Ground-state conditions on ⟨X⟩ for the mixed-field Ising antiferromagnet on the square-kagome lattice, J = (1, 0.5), g = 0.8, h = 2

Spins 1/2 with Pauli matrices X, Y, Z sit on the infinite square-kagome lattice (corner-sharing triangles around squares and octagons). Its 2D cell has six sites (A1, A2, B1 to B4), and B2(0,1) is B2 shifted by (0,1) cells. Each cell's twelve bonds form two symmetry classes:
class 1, J₁ = 1: A1–B1, A1–B2(0,1), A1–B3, A1–B4(0,1), A2–B1(−1,0), A2–B2(−1,0), A2–B3, A2–B4 (making a connected net)
class 2, J₂ = 0.5: B1–B2, B1–B3, B2–B4, B3–B4 (making squares)
H = Σ J ZᵢZⱼ − h Σ Xᵢ − g Σ Zᵢ counts each bond once, with g = 0.8 and h = 2. Bound x(A), the mean of ⟨X⟩ over the A sites, from both sides, for every periodic state that has the least energy per site, e.

Bounds and ranges are rounded outwards (lower ends down, upper ends up). Widths and percentages come from the printed numbers.

Let z₁, z₂ be the means of ⟨ZZ⟩ over each class, x(A), x(B) those of ⟨X⟩ over each letter's sites and m(A), m(B) those of ⟨Z⟩ over each letter's sites. Then e = (4/3)z₁ + (1/3)z₂ − (2/3)x(A) − (4/3)x(B) − (4/15)m(A) − (8/15)m(B). A ground state is stationary, ⟨[H, O]⟩ = 0 for any local O. It is also stable, ⟨P†[H, P]⟩ ≥ 0, as no local operator P can lower its energy (Bratteli–Kishimoto–Robinson). Both conditions are linear in the state, so they survive averaging over symmetries.

Call A1 site 0 and its neighbours B1, B3, B2(0,1), B4(0,1) sites 1 to 4. Then
  [H, Z₀]/2i = 2Y₀
  [H, Y₀]/2i = 0.8 X₀ − 2Z₀ − X₀Z₁ − X₀Z₂ − X₀Z₃ − X₀Z₄
For P = aZ₀ + ibY₀, stability reads a²(2x(A)) + 2ab(2) + b²(0.8 m(A) + 2x(A) − 4z₁) ≥ 0 for all real a and b. In particular a = ±b gives 4x(A) + 0.8 m(A) − 4z₁ + 4 ≥ 0 and 4x(A) + 0.8 m(A) − 4z₁ − 4 ≥ 0.
Stationarity of Y₀Z₁, with equivalent strings merged, is
  −x(A) + 0.8 ⟨X₀Z₁⟩ + 2⟨Y₀Y₁⟩ − 2z₁ − ⟨X₀Z₁Z₂⟩ − ⟨X₀Z₁Z₃⟩ − ⟨X₀Z₁Z₄⟩ = 0.

Any state bounds e from above. These repeat a unit along the given cell vectors, perhaps with commuting or disjoint gates on top, so that interval arithmetic can evaluate them on the infinite lattice.
optimized unit | repeated by | e ≤
six unentangled spins | (1,0) (0,1) | −2.1207
six spins with 12 commuting gates exp(−iθSᶻSᶻ), one a bond, in local axes | (1,0) (0,1) | −2.2143
two 12-site clusters | (2,−2) (1,1) | −2.1904
one 16-site and one 8-site cluster joined by four 4-site gates | (2,0) (0,2) | −2.2224

The matrix ⟨P†Q⟩ over any list of operators is positive semidefinite in every state. A ground state averaged over symmetries keeps its energy, so entries can be equated under translations and 8 point operations, and many vanish or coincide by spin symmetries and time reversal. Optimizing over the remaining entries, or moments, is a semidefinite program, whose dual certificate is verified in interval arithmetic. Lists are centred on A1 and B1, with 1 included, and reach is the sum of an operator's sites' distances from the centre, in bonds. This positivity uses X, Y, Z to reach 2 (39+36); H's own bond strings to reach 2 (6+6); other Pauli strings on bonds to reach 1 (32+32); products of spins two steps apart to reach 2 (108+99). Stability uses X, Y, Z to reach 1 (15+15); bond strings to reach 1 (36+36). The equations come from those short products O of two listed operators whose commutator needs no new moment. Each row minimizes and maximizes x(A), and also e where no trial energy is assumed.
row | constraints | moments | equations | x(A) | width, of the possible 2 | e | seconds for x(A)
1 | positivity, and e at most the unentangled state's | 1429 | 0 | 0.531 to 0.999 | 23% | ≥ −2.2282 | 4
2 | positivity, and e at most the best trial state's | 1429 | 0 | 0.835 to 0.932 | 4.9% | ≥ −2.2282 | 5
3 | positivity and stationarity, with no trial state | 1429 | 95 | −0.958 to 0.966 | 96% | −2.2281 to 2.9540 | 4
4 | row 3, and stability for P on one site | 1429 | 95 | 0.709 to 0.919 | 11% | −2.2281 to −2.0813 | 5
5 | row 3, and stability for sums of one-site operators | 1429 | 95 | 0.793 to 0.908 | 5.8% | −2.2281 to −2.1758 | 7
6 | row 5, with bond strings in those sums | 1429 | 95 | 0.875 to 0.905 | 1.5% | −2.2281 to −2.2191 | 7
7 | row 6 without stationarity | 1429 | 0 | 0.863 to 0.907 | 2.2% | −2.2282 to −2.2183 | 5
8 | row 6, and e at most the best trial state's | 1429 | 95 | 0.875 to 0.905 | 1.5% | ≥ −2.2281 | 5
9 | row 8 with longer lists | 3132 | 342 | 0.886 to 0.901 | 0.75% | ≥ −2.2269 | 66

Row 9 takes H's own bond strings to reach 4 (20+18); other Pauli strings on bonds to reach 2 (48+48); three-spin products to reach 2 (162+162) for positivity and X, Y, Z to reach 2 (39+36) for stability. The trial energy alone (row 2) leaves a window of 0.097, stability and stationarity alone (row 6) leave 0.03, and together (row 8) they leave 0.03. With no wavefunction at all, the conditions prove e ≤ −2.2191, which beats the unentangled state but not the best one.

The rows' certificates aren't printed. Row 9 gives the best lower bound on e, and a trial state the best upper one. So −2.2269 ≤ e ≤ −2.2224, which is 0.1017 to 0.1062 below the unentangled state's −2.1207. Diagonalizing 12 sites with periods (1,1) (1,−1) gives an uncertified −2.2307, which the lower bound rules out for the infinite lattice.
The result is 0.886 ≤ x(A) ≤ 0.901, from row 9. The unentangled state has 0.794, which is ruled out, and the best trial state has 0.902, which is ruled out. Row 8 also bounds other symmetry-averaged means:
mean | proved range
z₁ | −0.264 to −0.233
z₂ | 0.044 to 0.085
x(B) | 0.894 to 0.905
ZZ on A1–B2 (2 steps apart) | −0.104 to 0.007
ZZ on A1–A2 (2 steps apart) | 0.045 to 0.166
ZZ on A1–B1(−1,0) (3 steps apart) | −0.174 to 0.038

At other fields, row 6 needs no trial state to give:
h | x(A) | e | width of e's range, relative to its lower end
0.5 | 0.166 to 0.606 | −1.3258 to −0.8196 | 38%
1 | 0.391 to 0.617 | −1.5026 to −1.3100 | 13%
1.5 | 0.689 to 0.743 | −1.8085 to −1.7904 | 1.0%
2.5 | 0.929 to 0.940 | −2.6885 to −2.6843 | 0.16%
3 | 0.950 to 0.955 | −3.1627 to −3.1604 | 0.073%
4 | 0.970 to 0.972 | −4.1293 to −4.1284 | 0.022%